N-representability conditions beyond T1 and T2: two C–C π bonds and one C–H σ bond of fluoroacetylene

Fluoroacetylene (C₂HF, SMILES C#CF, with its heavy atoms numbered from the left). It lies along z. Bond lengths in Å: C1–C2 1.19; C1–H 1.05. We keep 6 electrons in 6 localized RHF/6-31G orbitals, and freeze the other 16. Filled in the mean field: 1 = σ(C1–H), 2 = πx(C1–C2), 3 = πy(C1–C2). Empty: 4 = πx*(C1–C2), 5 = πy*(C1–C2), 6 = σ*(C1–H).

H = Σ h_pq E_pq + ½ Σ (pq|rs)(E_pq E_rs − δ_qr E_ps), where E_pq = a_p†a_q + b_p†b_q, and a and b annihilate up and down electrons. Our bounds are for this finite model, defined by these rounded integrals, with h_pq = h_qp, (pq|rs) = (qp|rs) = (rs|pq) and all others zero. All energies are in millihartree.
h11 = −2957, h22 = −2564, h33 = −2564, h44 = −2214, h55 = −2214, h66 = −1931, h16 = −316, h24 = −210, h35 = −210
(11|11) = 701, (11|22) = 385, (11|33) = 385, (11|44) = 408, (11|55) = 408, (11|66) = 666, (22|22) = 488, (22|33) = 448, (22|44) = 490, (22|55) = 454, (22|66) = 368, (33|33) = 488, (33|44) = 454, (33|55) = 490, (33|66) = 368, (44|44) = 515, (44|55) = 475, (44|66) = 389, (55|55) = 515, (55|66) = 389, (66|66) = 691
(12|12) = 23, (13|13) = 23, (14|14) = 35, (15|15) = 35, (16|16) = 159, (23|23) = 20, (24|24) = 141, (25|25) = 14, (26|26) = 14, (34|34) = 14, (35|35) = 141, (36|36) = 14, (45|45) = 20, (46|46) = 22, (56|56) = 22
(11|16) = 19, (11|24) = 125, (11|35) = 125, (22|16) = 82, (22|24) = −5, (22|35) = −4, (33|16) = 82, (33|24) = −4, (33|35) = −5, (44|16) = 90, (44|24) = −11, (44|35) = −9, (55|16) = 90, (55|24) = −9, (55|35) = −11, (66|16) = −24, (66|24) = 119, (66|35) = 119
(12|14) = 26, (12|26) = 16, (12|46) = 19, (13|15) = 26, (13|36) = 16, (13|56) = 19, (14|26) = 19, (14|46) = 25, (15|36) = 19, (15|56) = 25, (16|24) = 35, (16|35) = 35, (23|45) = 18, (24|35) = 112, (25|34) = 14, (25|45) = −1, (26|46) = 17, (34|45) = −1, (36|56) = 17

We want a narrow window on the energy E of the lowest singlet. What should we reach for if even the three-index conditions T1 and T2 aren't enough? The variational 2-RDM (two-electron reduced density matrix) lower bound, or bootstrap, is a semidefinite program. Its unknowns are the one- and two-body moments (expectation values), and it minimizes ⟨H⟩ under conditions that the true state meets. The moments that it finds, the minimizer, need not be those of any state. They can be taken real, and averaged over spin rotations and the changes of orbitals' signs that leave H unchanged. We start with the sum rules ⟨N⟩ = 6, ⟨E_pq N⟩ = 6⟨E_pq⟩ and ⟨S²⟩ = 0, and with ⟨O†O⟩ ≥ 0 for every O that removes two electrons (the P condition), adds two (Q) or moves one (G). Once we have added the three-index conditions, we set a target for the gap. At each step we try several further conditions, and keep the cheapest that meets the target, or else the cheapest that gains at least nine tenths as much as the best.

For orbital 1, say, α1 = a1†a1, β1 = b1†b1, α1′ = 1 − α1, n1 = E11, m1 = 2 − n1, S1 is its spin, and z1 and s1 project on zero and single occupation. A configuration lists the number of electrons in each orbital. The upper bound comes from a trial state, here the lowest singlet eigenvector, at −9839.572. Its main configurations, with their weights rounded down, are 222000 93.4%, 211110 2.0%, 202200 1.6%, 220020 1.6%, 022002 0.61%, 112101 0.14%. Numbers are computed in floating point unless they are called proved. Proved bounds are rounded outwards. Unproved energies and gains can be off by 1 in their last digit, as we round them so that they add up. Working uses the printed numbers, an expectation value given without working uses the unrounded moments, and a 0 may be a small number rounded.

P, Q and G give −9845.783, which leaves a gap of 6.211. We show a few of the moments, rounded, in units of 10⁻⁴. We mostly pick ones that differ a lot from the trial state's, or that a test below depends on.
moment | meaning | trial state | minimizer
z1 | σ(C1–H) empty | 71 | 99
m1m2 | holes in σ(C1–H) times holes in πx(C1–C2) | 26 | 112
m1m3 | holes in σ(C1–H) times holes in πy(C1–C2) | 26 | 112
S1·S2 | spin correlation of σ(C1–H) and πx(C1–C2) | −12 | −8
S1·S5 | spin correlation of σ(C1–H) and πy*(C1–C2) | 0 | 7
E61² | a pair from σ(C1–H) to σ*(C1–H) | −1610 | −1819
E42E53 | electrons from πx(C1–C2) to πx*(C1–C2) and from πy(C1–C2) to πy*(C1–C2) | −2730 | −3020
Against the trial state, the minimizer changes the terms of H that move no electrons by +8.56. Among the others, it saves most on moving two electrons from πx(C1–C2) and πy(C1–C2) to πx*(C1–C2) and πy*(C1–C2) (−6.19), then a pair from σ(C1–H) to σ*(C1–H) (−3.32), then a pair from πx(C1–C2) to πx*(C1–C2) (−2.19).
With K = n4 + n5 + n6 electrons excited, ⟨K(K − 1)⟩/⟨K⟩ would be 1 for double excitations alone. It is 1.12 in the trial state and 1.34 in the minimizer, whose excitations come in larger bunches.

Erdahl's T1 condition is ⟨O†O + OO†⟩ ≥ 0 for any sum O of products of three annihilators. The three-body terms cancel. T2 is like T1, but for products of a creator followed by two annihilators. The negative eigenvalues of the whole T1 matrix, over spin orbitals, add up to −821 in those units, with most weight on products of the orbitals 146 (12%), 156 (12%), 234 (7%) and 235 (7%). Those of T2 add up to −3934, led by 2†16 (4%), 3†16 (4%), 1†16 (4%) and 6†16 (3%).

To find the numbered tests, we scan thousands of simple inequalities at the minimizer, and pick a few that it breaks, favouring short ones with a large estimated gain. For contrast, we sometimes add one that it meets.

(1) W = S1·S2 − S1·S5 vanishes unless σ(C1–H) has an unpaired electron. If only orbital 2 has one too, W ≥ −¾, and if only 5 has, W ≥ −¼. If both have, W is 0 in the quartet and ±½√3 in the doublets. So, rounding down, W ≥ −⅞ s1.
⟨⅞ s1 + S1·S2 − S1·S5⟩ = ⅞(2) + (−8) − 7 = −13.25, which is impossible. The trial state gives 16.

(2) The spin of σ(C1–H) can't pair fully with πx(C1–C2) and πy(C1–C2) at once. They have spin j ≤ 1, and its product with a spin ½ is at least −(j + 1)/2. So S1·(S2 + S3) ≥ −s1.
⟨s1 + S1·S2 + S1·S3⟩ = 2 + (−8) + (−8) = −14, which is impossible. The trial state gives 8.1.

T2′ extends T2 by letting each of its two squares add its own single annihilators, on any of the same orbitals, to O.
Adding all of T1, which costs 2695, leaves 2.015. Adding all of T2′ as well, which costs 30201, leaves 0.620.

Step 1. Together they give −9840.192, which leaves a gap of 0.620. We set a target of 0.02. The unit is now 10⁻⁵.
moment | meaning | trial state | minimizer
m2 | holes in πx(C1–C2) | 5838 | 5985
S2·S3 | spin correlation of πx(C1–C2) and πy(C1–C2) | −687 | −740
S4·S5 | spin correlation of πx*(C1–C2) and πy*(C1–C2) | −687 | −740
E42² | a pair from πx(C1–C2) to πx*(C1–C2) | −25787 | −25987
E42E53 | electrons from πx(C1–C2) to πx*(C1–C2) and from πy(C1–C2) to πy*(C1–C2) | −27304 | −27965
Against the trial state, the minimizer changes the terms of H that move no electrons by +1.21. Among the others, it saves most on moving two electrons from πx(C1–C2) and πy(C1–C2) to πx*(C1–C2) and πy*(C1–C2) (−1.38).

(3) X = α1′ + α2′ + α3′ − α4 takes integer values, so X(X − 1) ≥ 0.
⟨½X(X − 1)⟩ = ⟨α4 + α1′α2′ + α1′α3′ − α1′α4 + α2′α3′ − α2′α4 − α3′α4⟩ = 3019 + 15 + 15 − 84 + 421 − 2834 − 538 = 14, so it holds. The trial state gives 25.3.

We can ask that a few orbitals have a positive reduced density matrix, with only the electron numbers and spins that the other orbitals can complete. Its higher moments are new unknowns, shared with any other condition on those orbitals. Three-positivity is ⟨O†O⟩ ≥ 0 for every O with terms of degree one and three, with the three-body moments as new unknowns.
A condition's cost is its number of Lagrange multipliers: one for an equation or inequality, and r(r + 1)/2 for each spin block with r rows, which makes 2034 for P, Q and G. Its least eigenvalue is that of its matrix at the current minimizer, in the moments' units, with a row for each distinct product of operators. Its gain is the rise in the bound when we add it and solve again. A density matrix has a row for each allowed state. Higher moments are chosen to make the least eigenvalue as large as possible, even where kept conditions share them.
To search for good orbitals for a type and size of condition, we find its least eigenvalue on up to 20 sets, and try those where it is lowest. Other candidates may just take the orbitals of a numbered test.
condition | cost | least eigenvalue | gain
density matrix of {1,4,6} | 105 | 0.14 | 0.000
density matrix of {1,2,4,6} | 860 | −0.11 | 0.002
density matrix of {1,3,5,6} | 860 | −0.11 | 0.002
density matrix of {2,3,4,5} | 860 | −2.0 | 0.086
density matrices of all triples | 2100 | 0.14 | 0.000
three-positivity on {2,3,4,5} | 5732 | −52 | 0.079
three-positivity on {1,2,3,4,5} | 21330 | −64 | 0.213
three-positivity on {2,3,4,5,6} | 21330 | −57 | 0.202
We keep three-positivity on {1,2,3,4,5}, and the gap falls to 0.407.

Step 2. The unit is now 10⁻⁴.
moment | meaning | trial state | minimizer
m2n5 | holes in πx(C1–C2) times electrons in πy*(C1–C2) | 276 | 302
m3n4 | holes in πy(C1–C2) times electrons in πx*(C1–C2) | 276 | 302
n4n5 | electrons in πx*(C1–C2) times electrons in πy*(C1–C2) | 266 | 292
E42E53 | electrons from πx(C1–C2) to πx*(C1–C2) and from πy(C1–C2) to πy*(C1–C2) | −2730 | −2762
E61E42 | electrons from σ(C1–H) to σ*(C1–H) and from πx(C1–C2) to πx*(C1–C2) | −401 | −453

The Brillouin conditions are ⟨[H, E_pq]⟩ = 0, which holds in any eigenstate.
condition | cost | least eigenvalue | gain
Brillouin conditions | 15 | – | 0.000
density matrix of {1,5,6} | 105 | 0.03 | 0.000
density matrix of {1,2,4,6} | 860 | −0.02 | 0.049
density matrix of {1,3,5,6} | 860 | −0.02 | 0.049
density matrix of {2,3,4,5} | 860 | −0.01 | 0.015
three-positivity on {1,4,5,6} | 5732 | 0.08 | 0.006
three-positivity on {1,2,4,5,6} | 21330 | −0.08 | 0.079
three-positivity on {1,3,4,5,6} | 21330 | −0.08 | 0.079
three-positivity on {2,3,4,5,6} | 21330 | −0.01 | 0.006
The last addition has raised the gain of the density matrix of {1,2,4,6} from 0.002 to 0.049. We keep three-positivity on {1,2,4,5,6}, and the gap falls to 0.328.

Step 3.
moment | meaning | trial state | minimizer
m2m3 | holes in πx(C1–C2) times holes in πy(C1–C2) | 265 | 280
m3n4 | holes in πy(C1–C2) times electrons in πx*(C1–C2) | 276 | 293
n4n5 | electrons in πx*(C1–C2) times electrons in πy*(C1–C2) | 266 | 281
E52E43 | electrons from πx(C1–C2) to πy*(C1–C2) and from πy(C1–C2) to πx*(C1–C2) | 514 | 538
E61E42 | electrons from σ(C1–H) to σ*(C1–H) and from πx(C1–C2) to πx*(C1–C2) | −401 | −465

condition | cost | least eigenvalue | gain
density matrix of {1,3,6} | 105 | 0.04 | 0.000
density matrix of {1,2,4,6} | 860 | −0.01 | 0.020
density matrix of {1,3,5,6} | 860 | −0.02 | 0.043
density matrix of {1,4,5,6} | 860 | 0 | 0.018
three-positivity on {1,3,5,6} | 5732 | 0.05 | 0.013
three-positivity on {1,2,3,5,6} | 21330 | −0.08 | 0.040
three-positivity on {1,3,4,5,6} | 21330 | −0.18 | 0.042
We keep the density matrix of {1,3,5,6}, and the gap falls to 0.285.

Step 4.
moment | meaning | trial state | minimizer
m2m3 | holes in πx(C1–C2) times holes in πy(C1–C2) | 265 | 278
m3n4 | holes in πy(C1–C2) times electrons in πx*(C1–C2) | 276 | 290
n4n5 | electrons in πx*(C1–C2) times electrons in πy*(C1–C2) | 266 | 279
E52E43 | electrons from πx(C1–C2) to πy*(C1–C2) and from πy(C1–C2) to πx*(C1–C2) | 514 | 538
E61E42 | electrons from σ(C1–H) to σ*(C1–H) and from πx(C1–C2) to πx*(C1–C2) | −401 | −454
Against the trial state, the minimizer changes the terms of H that move no electrons by +0.538. Among the others, it saves most on moving two electrons from πx(C1–C2) and πy(C1–C2) to πx*(C1–C2) and πy*(C1–C2) (−0.363), then two electrons from σ(C1–H) and πx(C1–C2) to πx*(C1–C2) and σ*(C1–H) (−0.206), then two electrons from σ(C1–H) and πy(C1–C2) to πy*(C1–C2) and σ*(C1–H) (−0.180).

condition | cost | least eigenvalue | gain
density matrix of {1,4,6} | 105 | 0.03 | 0.001
density matrix of {1,2,3,4} | 860 | 0 | 0.024
density matrix of {1,2,4,6} | 860 | −0.01 | 0.024
density matrix of {2,3,4,5} | 860 | 0 | 0.013
three-positivity on {1,4,5,6} | 5732 | 0.11 | 0.000
three-positivity on {1,2,3,5,6} | 21330 | 0.05 | 0.023
three-positivity on {1,3,4,5,6} | 21330 | 0.01 | 0.023
We keep the density matrix of {1,2,3,4}, and the gap falls to 0.261.

We stop here, at our limit of four steps.

These four additions cost 44380, and fall short of the target. Leaving out each addition in turn would lose 0.354, 0.063, 0.042 and 0.024. With our additions but without T2′, the gap would be 0.336.

For the conditions that we kept, the Lagrange multipliers write H as a constant plus terms with nonnegative expectation values (a sum-of-squares certificate, too long to print). Rounding them and the trial state, checking in exact arithmetic and rounding the result outwards proves −9839.833 ≤ E ≤ −9839.571.
Evaluating the certificate in the trial state shows where the remaining gap is, rounded so as to add up: 0.002 in P, 0.031 in G, 0.092 in all of T2′, 0.084 in three-positivity on {1,2,3,4,5}, 0.038 in three-positivity on {1,2,4,5,6}, 0.008 in the density matrix of {1,3,5,6} and 0.006 in the density matrix of {1,2,3,4}. The other conditions have under 0.001 each.